Bounds on the charge dispersion of a superconducting island with Josephson energy −12 cos φ − 4 cos 4φ − 1.2 cos 6φ

A superconducting island has H = 4(n − g)² + V in units of its charging energy e²/2C, with V = −12 cos φ − 4 cos 4φ − 1.2 cos 6φ. The phase φ has period 2π, and n = −i d/dφ counts Cooper pairs, with no cut-off. The offset charge is g. Bound the charge dispersion, Δ, which is the ground energy at g = ½ minus that at g = 0.

Bounds, including derived ones, are rounded outwards (lower ones down, upper ones up). The relative width of Δ's interval comes from the printed numbers.

Gauging g away makes ψ periodic at g = 0 and antiperiodic at g = ½. Let E₀ be the lowest periodic level, and E₊ and E₋ the lowest even and odd antiperiodic ones, so that Δ = min(E₊, E₋) − E₀. In z = cos φ, V = −38.4z⁶ + 25.6z⁴ + 10.4z² − 12z − 2.8. Each of these states has the sign of a known function G, so μₜ = ∫zᵗ Gψ dφ are moments of a positive measure (Handy and Bessis). Write (H − E)Gh = GR, with primes for d/dz. Then ∫GRψ = 0 for h = zᵗ is their recursion, and their Hankel minors are nonnegative.
For E₀, with G = 1 and μ₀ = 1:
  R = (4z² − 4)h″ + 4zh′ + (−38.4z⁶ + 25.6z⁴ + 10.4z² − 12z − 2.8 − E)h
  −38.4μₜ₊₆ + 25.6μₜ₊₄ + 10.4μₜ₊₂ − 12μₜ₊₁ + [0.4(10t² − 7) − E]μₜ − 4t(t − 1)μₜ₋₂ = 0
  μ₆ = (−14 − 5E − 60μ₁ + 52μ₂ + 128μ₄)/192
  μ₇ = (6μ₁ − 5Eμ₁ − 60μ₂ + 52μ₃ + 128μ₅)/192
  μ₈ = (−148 − 10E − 120μ₁ + 302μ₂ − 15Eμ₂ − 180μ₃ + 412μ₄)/576
  μ₄μ₆ − μ₅² = (−14μ₄ − 5Eμ₄ − 60μ₁μ₄ + 52μ₂μ₄ + 128μ₄² − 192μ₅²)/192 ≥ 0
For E₊, with G = cos(φ/2) and μ₀ = 1:
  R = (4z² − 4)h″ + (8z − 4)h′ + (−38.4z⁶ + 25.6z⁴ + 10.4z² − 12z − 1.8 − E)h
  −38.4μₜ₊₆ + 25.6μₜ₊₄ + 10.4μₜ₊₂ − 12μₜ₊₁ + [0.2(20t² + 20t − 9) − E]μₜ − 4tμₜ₋₁ − 4t(t − 1)μₜ₋₂ = 0
  μ₆ = (−9 − 5E − 60μ₁ + 52μ₂ + 128μ₄)/192
  μ₇ = (−20 + 31μ₁ − 5Eμ₁ − 60μ₂ + 52μ₃ + 128μ₅)/192
  μ₈ = (−138 − 10E − 240μ₁ + 437μ₂ − 15Eμ₂ − 180μ₃ + 412μ₄)/576
  μ₄μ₆ − μ₅² = (−9μ₄ − 5Eμ₄ − 60μ₁μ₄ + 52μ₂μ₄ + 128μ₄² − 192μ₅²)/192 ≥ 0
For E₋, with G = sin(φ/2) and μ₀ = 1:
  R = (4z² − 4)h″ + (8z + 4)h′ + (−38.4z⁶ + 25.6z⁴ + 10.4z² − 12z − 1.8 − E)h
  −38.4μₜ₊₆ + 25.6μₜ₊₄ + 10.4μₜ₊₂ − 12μₜ₊₁ + [0.2(20t² + 20t − 9) − E]μₜ + 4tμₜ₋₁ − 4t(t − 1)μₜ₋₂ = 0
  μ₆ = (−9 − 5E − 60μ₁ + 52μ₂ + 128μ₄)/192
  μ₇ = (20 + 31μ₁ − 5Eμ₁ − 60μ₂ + 52μ₃ + 128μ₅)/192
  μ₈ = (−138 − 10E + 437μ₂ − 15Eμ₂ − 180μ₃ + 412μ₄)/576
  μ₄μ₆ − μ₅² = (−9μ₄ − 5Eμ₄ − 60μ₁μ₄ + 52μ₂μ₄ + 128μ₄² − 192μ₅²)/192 ≥ 0

An h with R > 0 contradicts this, and so excludes E. For G = 1 and E = −6.8,
  h = −z⁶ − z⁵ + 0.6z⁴ + 0.2z³ − z² − 2z − 0.95
  h′ = −6z⁵ − 5z⁴ + 2.4z³ + 0.6z² − 2z − 2
  h″ = −30z⁴ − 20z³ + 7.2z² + 1.2z − 2
  R = 38.4z¹² + 38.4z¹¹ − 48.64z¹⁰ − 33.28z⁹ + 43.36z⁸ + 83.52z⁷ − 118.88z⁶ − 160.32z⁵ + 123.68z⁴ + 79.2z³ − 34.68z² − 9.4z + 4.2
R is positive for −1 < z < 1, with minimum 0.19 at z ≈ 0.919. Here h changes sign at z ≈ −0.634. Kept only where h < 0, so that hR < 0, the test function is a trial state of energy below E, so E₀ < −6.8.
For G = cos(φ/2) and E = −8.1,
  h = z⁶ − 0.4z⁴ + 0.4z² + 0.9z + 1.1
  h′ = 6z⁵ − 1.6z³ + 0.8z + 0.9
  h″ = 30z⁴ − 4.8z² + 0.8
  R = −38.4z¹² + 40.96z¹⁰ − 15.2z⁸ − 46.56z⁷ + 138.14z⁶ + 3.84z⁵ − 122.2z⁴ + 10.96z³ + 31.96z² − 3.53z + 0.13
R is positive for −1 < z < 1, with minimum 0.033 at z ≈ 0.0549. As h > 0 too, the local energy E + R/h exceeds E, and E₊ > −8.1 (Barta).
The table has the best bounds found as more moments are used, each with an exactly checked h. Diagonalization guides the search for E.

moments up to | E₀ | E₊ | E₋ | Δ | seconds
z⁶ | [−17.3, 14.0] | [−16.3, 15.1] | [−16.3, 15.0] | ≤ 32.3 | 0.1
z⁸ | [−12.9, −2.6] | [−12.2, −2.6] | [−4.7, 4.0] | ≤ 10.3 | 0.1
z¹⁰ | [−10.0, −4.6] | [−9.4, −5.3] | [−1.1, 2.5] | ≤ 4.7 | 0.1
z¹² | [−8.3, −7.0] | [−8.00, −7.26] | [0.9, 2.01] | ≤ 1.04 | 0.2
z¹⁶ | [−7.695, −7.660] | [−7.683, −7.662] | [1.569, 1.592] | ≤ 0.033 | 0.3
z²⁰ | [−7.67778, −7.67732] | [−7.67338, −7.67312] | [1.58193, 1.58207] | [0.00394, 0.00466] | 0.4
z²⁴ | [−7.6775526, −7.6775482] | [−7.6732578, −7.6732556] | [1.5820099, 1.5820125] | [0.0042904, 0.0042970] | 0.7
z²⁸ | [−7.67755040, −7.67755036] | [−7.67325676, −7.67325674] | [1.58201128, 1.58201131] | [0.00429360, 0.00429366] | 1

The last interval for Δ has a width of 1.4×10⁻⁵ times its midpoint. At g = ½ the ground state is even about φ = 0 in this gauge, and the first excitation energy lies in [9.25526802, 9.25526807].

The same method gives Δ as the capacitance is scaled, with V and the unit of energy kept. The factor 3 was not tried, as diagonalization gives too small a Δ there.

factor | Δ
0.5 | [0.095507, 0.095573]
1 | [0.00429360, 0.00429366]
2 | [0.0000436239, 0.0000436267]